Contact forces on a line: energy bounds for ABCD with masses 2 : 1 : 1 : 2

Particles on a continuous line, at zero total momentum, have H = Σpᵢ²/2mᵢ − Σgᵢⱼ δ(xᵢ − xⱼ), with ħ = 1, masses m_A = 2, m_B = 1, m_C = 1 and m_D = 2, and couplings g_AB = 2, g_AC = 3, g_AD = 1, g_BC = 3, g_BD = 3 and g_CD = 2. Bound the bottom E of the spectrum of ABCD, and test its stability.

Bounds given as decimals are rounded outwards (lower ones down, upper ones up), and decimal values of ε down. Percentages come from the printed numbers.

Pairs. If the kinetic energy is shared out as Σaᵢⱼpᵢⱼ², with pᵢⱼ conjugate to xᵢ − xⱼ, each attractive pair contributes at least −g²/4a. With μ the reduced mass, the naive a = 1/(6μ) drops the pairs' overall motion, and Hall and Post's a = (mᵢ + mⱼ)/(2μΣm) does not. Their optimized version also mixes spectators' momenta into each pᵢⱼ (particles are numbered alphabetically). Percentages are gaps to the best upper bound, relative to its size.
The attractive pairs AB, AC, AD, BC, BD and CD get a = (1/4, 1/4, 1/6, 1/3, 1/4, 1/4) and E ≥ −4 − 9 − 3/2 − 27/4 − 9 − 4 = −137/4 (86%), or a = (3/8, 3/8, 1/3, 1/3, 3/8, 3/8) and E ≥ −8/3 − 6 − 3/4 − 27/4 − 6 − 8/3 = −149/6 (35%). With p₁₂ = (p₁ − p₂)/2 + (7/86)p₃ + (1/86)p₄, p₁₃ = (p₁ − p₃)/2 + (1/20)(p₂ + p₄), p₁₄ = (p₁ − p₄)/2 − (1/26)p₂ + (1/26)p₃, p₂₃ = (p₂ − p₃)/2 − (3/94)p₁ + (3/94)p₄, p₂₄ = (p₂ − p₄)/2 − (1/20)(p₁ + p₃) and p₃₄ = (p₃ − p₄)/2 − (1/86)p₁ − (7/86)p₂, the shares can be a = (0.3291, 0.4651, 0.1525, 0.4951, 0.4651, 0.3291), rounded down, and E ≥ −21.94 (19%).

Orderings. Cut space into the orderings of the particles, and split each contact's g into shares y and y′ for the two orderings that meet there. In one ordering, give the particles numbers u that step up by y from left to right. Completing the squares |∂ᵢΨ + 2mᵢuᵢΨ|², with Σmu shifted to 0, absorbs those shares and leaves the energy ε = −2[Σmu² − (Σmu)²/Σm], so E ≥ min ε. One choice is y = g/2. Another is Barta's, 2mᵢuᵢ = −∂ᵢ ln ψ for ψ = exp(−Σκᵢⱼ|xᵢ − xⱼ|) with κ = μg, and then ε is ψ's local energy. Mirror images are counted together.
Here κ = 4/3 (AB), 2 (AC), 1 (AD), 3/2 (BC), 2 (BD) and 4/3 (CD).
ordering | ε for y = g/2 | 2mu from ψ | its ε
ABCD | −107/4 | −13/3, −13/6, 13/6, 13/3 | −169/12
ABDC | −257/12 | −13/3, −13/6, 5/3, 29/6 | −233/12
ACBD | −171/4 | −13/3, −5/6, 5/6, 13/3 | −121/12
ACDB | −99/4 | −13/3, −5/6, 1/3, 29/6 | −67/4
ADBC | −233/12 | −13/3, −7/3, 11/6, 29/6 | −233/12
ADCB | −161/12 | −13/3, −7/3, 11/6, 29/6 | −233/12
BACD | −257/12 | −29/6, −5/3, 13/6, 13/3 | −233/12
BADC | −27/4 | −29/6, −5/3, 5/3, 29/6 | −99/4
BCAD | −233/12 | −29/6, −11/6, 7/3, 13/3 | −233/12
BDAC | −51/4 | −29/6, −1/3, 1/3, 29/6 | −281/12
CABD | −99/4 | −29/6, −1/3, 5/6, 13/3 | −67/4
CBAD | −161/12 | −29/6, −11/6, 7/3, 13/3 | −233/12
Halving is limited by ACBD, where u = (0, 3/2, 3, 9/2) and E ≥ −2[207/4 − (27/2)²/6] = −171/4 (132%). Barta's choice is limited by BADC, and gives E ≥ −99/4 (34%).

Best shares. Maximizing min ε, with y + y′ ≥ g at each contact, is a convex problem, whose solution is rounded here. The last column compares its multipliers with the orderings' probabilities in the best one-term trial state, each rounded so that they add up to 1.
ordering | y | ε | probability
ABCD | 0.367, 1.973, 0.367 | −18.55 | 0.066 / 0.075
ABDC | 0.273, 1.501, 1.633 | −18.54 | 0.080 / 0.079
ACBD | 0.964, 1.027, 0.964 | −18.52 | 0.070 / 0.089
ACDB | 0.993, 0.634, 2.036 | −18.54 | 0.088 / 0.093
ADBC | 0.47, 1.499, 1.436 | −18.54 | 0.082 / 0.079
ADCB | 0.53, 1.366, 1.564 | −18.54 | 0.081 / 0.079
BACD | 1.633, 1.501, 0.273 | −18.54 | 0.081 / 0.078
BADC | 1.727, 0.727, 1.727 | −18.54 | 0.093 / 0.082
BCAD | 1.436, 1.499, 0.47 | −18.54 | 0.082 / 0.078
BDAC | 2.007, 0.273, 2.007 | −18.53 | 0.108 / 0.097
CABD | 2.036, 0.634, 0.993 | −18.54 | 0.088 / 0.093
CBAD | 1.564, 1.366, 0.53 | −18.54 | 0.081 / 0.078
So E ≥ −18.55, and with six decimals in y, E ≥ −18.54 (0.71%, 0.1 s).

Upper bounds. The state exp(−Σ c × gap between neighbours) is continuous if each rate c depends only on the two groups that the gap separates, and an ordering then has weight Π1/c, as does its mirror image.
Barta's ψ has c = 13/3 (A|BCD), 29/6 (B|ACD), 29/6 (C|ABD), 13/3 (D|ABC), 13/2 (AB|CD), 31/6 (AC|BD) and 20/3 (AD|BC), and the weighted mean of its ε gives E ≤ −18.14. Rates (4.8, 4.6, 4.6, 4.8, 6.6, 5.6, 6.6) give −18.33, and a sum of six such terms gives −18.41 (4.8 s).

Result. The same method bounds the fragments, whose energies are the break-up thresholds. For the whole cluster, −18.54 ≤ E ≤ −18.41. The thresholds obey E(ABC) ≥ −8.72, E(BCD) ≥ −8.72, E(ABD) ≥ −6.23 and E(ACD) ≥ −6.23, and the rest are no lower than the last, so ABCD is stable by at least 9.6.